The dipole moment μ_y of 2-pyrrolidone from density matrices under an energy cap

2-Pyrrolidone, C₄H₇NO, has the SMILES O=C1CCCN1, whose order numbers its heavy atoms. The conformer taken has these (x, y, z) in Å: O1 (−0.01, 0.01, −2.60), C2 (−0.01, 0.04, −1.39), C3 (0.12, −1.15, −0.42), C4 (−0.24, −0.57, 0.96), C5 (0.09, 0.94, 0.82), N6 (−0.10, 1.16, −0.61), H on C3 (−0.51, −1.98, −0.74), H on C3 (1.16, −1.50, −0.46), H on C4 (−1.31, −0.70, 1.15), H on C4 (0.31, −1.03, 1.78), H on C5 (1.12, 1.16, 1.13), H on C5 (−0.59, 1.56, 1.42), H on N6 (−0.03, 2.08, −1.04). Ĥ is the Coulomb Hamiltonian of 8 electrons (38 more are frozen) in 8 orbitals: 20a² 21a² 22a² 23a² of Hartree–Fock (RHF) in cc-pVDZ, and the lowest 4 of the 14 virtual combinations closest to the STO-3G space. Its rounded integrals define a finite-basis problem, not the continuum one. Energies are in mEh, with totals counted from E(RHF) = −284.901 Eh. The Fock levels are 20a −502 (32% on C4), 21a −480 (39% on H), 22a −404 (64% on O1), 23a −385 (54% on N6), 24a 290 (59% on C2), 25a 498 (36% on C5), 26a 522 (31% on H) and 27a 530 (54% on H). Percentages are uncertified weights of orbitals on atoms (all H together) and, below, of vectors in excitations i → a of the RHF determinant (only the largest are listed).

ψ is the lowest of 1764 ¹A states (in C₁), and A is the dipole moment μ_y, Σqy over all charges q, about the centre of nuclear charge (in D). Operators are projected on these states. Enclose ⟨A⟩ in ψ by semidefinite programs over the 1108 elements of the one- and two-electron density matrices, given the electron number N, the spin S and an upper bound U on the energy. Bounds are rounded outwards. Widths are taken from the printed bounds; other table entries, intermediate steps and diagnostics use unrounded values.

The one-electron matrix of A has the rounded eigenvalues −5.24, −4.07, −1.54, 0.07, 0.8, 1.65, 2.6, 3.6, and the frozen electrons add −1.69. Filling the unrounded ones from either end with 4 pairs gives A₋ = −23.3 ≤ A ≤ A₊ = 15.7. Shell by shell, RHF gives −1.688 (frozen electrons) + 2×1.304 (20a) + 2×2.525 (21a) + 2×0.507 (22a) − 2×3.158 (23a) ≈ 0.67. Every state has ⟨O†O⟩ ≥ 0 for O ~ aa (D), a†a† (Q) and a†a (G), and ⟨O†O + OO†⟩ ≥ 0 for aaa (T1). For O ~ a†a that keep its spin and spatial symmetry, the eigenstate ψ also obeys 28 Brillouin equations ⟨[Ĥ, O]⟩ = 0 (B) and, being the lowest, stability, ⟨[O†, [Ĥ, O]]⟩ ≥ 0 (St). So ⟨A⟩ lies between the extremes of A over all density matrices that pass these tests and have ⟨Ĥ⟩ ≤ U; no gap is needed. With U = −12.41, from full CI, verified dual solutions give these intervals, whose widths are in units of 0.0618, the distance from RHF's 0.6688 to the uncertified true 0.7306:
conditions | largest block | seconds | energy ≥ | ⟨A⟩ | width
D and occupations ≤ 2 | 36 | 1.3 | −2193 | [−17.1, 14.5] | 510
DQ | 36 | 1.8 | −29 | [−0.6, 2.1] | 44
DQG | 64 | 3.9 | −14.3 | [0.29, 1.18] | 14
DQG + B | 64 | 3.7 | −14.3 | [0.66, 0.81] | 2.4
DQG + T1 | 168 | 9.9 | −13.01 | [0.48, 0.98] | 8.1
DQG + T1 + B | 168 | 9.7 | −13.01 | [0.694, 0.769] | 1.2

B removes 83% of the DQG width. It cannot raise the energy bound, since the relaxed set is closed under orbital rotations. T1 takes the distance from that bound to U from 1.89 to 0.6, for which a square-root law predicts a width of 0.89×√(0.6/1.89) ≈ 0.50; it is 0.5. Keeping occupations between 0 and 2, DQG + B gives [0.64, 0.83] without D, [0.64, 0.85] without Q and [0.41, 1.14] without G.

On states of this N and S, with the squares O†O sorted by O's spin, the DQG certificates read, with rounded multipliers, A − 0.29 ⪰ 0.117(U − Ĥ) + squares, whose mean in ψ includes 57% from singlet G, 22% from triplet G and 7.2% from singlet Q; and 1.18 − A ⪰ 0.119(U − Ĥ) + squares, whose mean in ψ includes 55% from singlet G, 23% from triplet G and 9.1% from singlet Q. DQG's extreme one-electron density matrices (uncertified) differ most in:
element | of A | at the minimum | in ψ | at the maximum
23a–24a | 1.32 | −0.036 | 0.006 | 0.054
20a–25a | 1.38 | −0.033 | −0.001 | 0.028
21a–24a | 0.84 | −0.012 | 0.014 | 0.038
20a–26a | 1.24 | −0.027 | −0.001 | 0.023
The minimum has |⟨[Ĥ, O]⟩| = 48 for the rotation of 20a into 25a, and a violated doublet T1 condition, led by a(20a) a(20a) a(25a). The maximum has |⟨[Ĥ, O]⟩| = 47 for the rotation of 23a into 24a, and a violated doublet T1 condition, led by a(20a) a(20a) a(27a).

Looser caps give these intervals, beside the extremes over genuine states under the same cap:
cap U | all ¹A states (uncertified) | DQG | DQG + B | DQG + B + St
none | – | [−23.3, 15.7] | [−18.8, 10.4] | [−9.7, 6.7]
0 (RHF) | [−0.4, 1.9] | [−0.5, 2.0] | [0.51, 0.98] | [0.51, 0.98]
−12.3 (CISD) | [0.62, 0.84] | [0.28, 1.19] | [0.66, 0.81] | [0.66, 0.81]
−12.41 (full CI) | [0.705, 0.757] | [0.29, 1.18] | [0.66, 0.81] | [0.66, 0.81]

Under the RHF and CISD caps, DQG + B gives a narrower interval than perfect knowledge of which density matrices belong to states would. With no cap, B and St leave 42% of DQG's interval, and B alone 75%. The RHF value, 0.6688, is first excluded by DQG + T1 + B, and that proves that correlation in this space raises ⟨A⟩ by 0.025 to 0.101 D. ⟨A⟩ is positive, as DQG is the first to prove.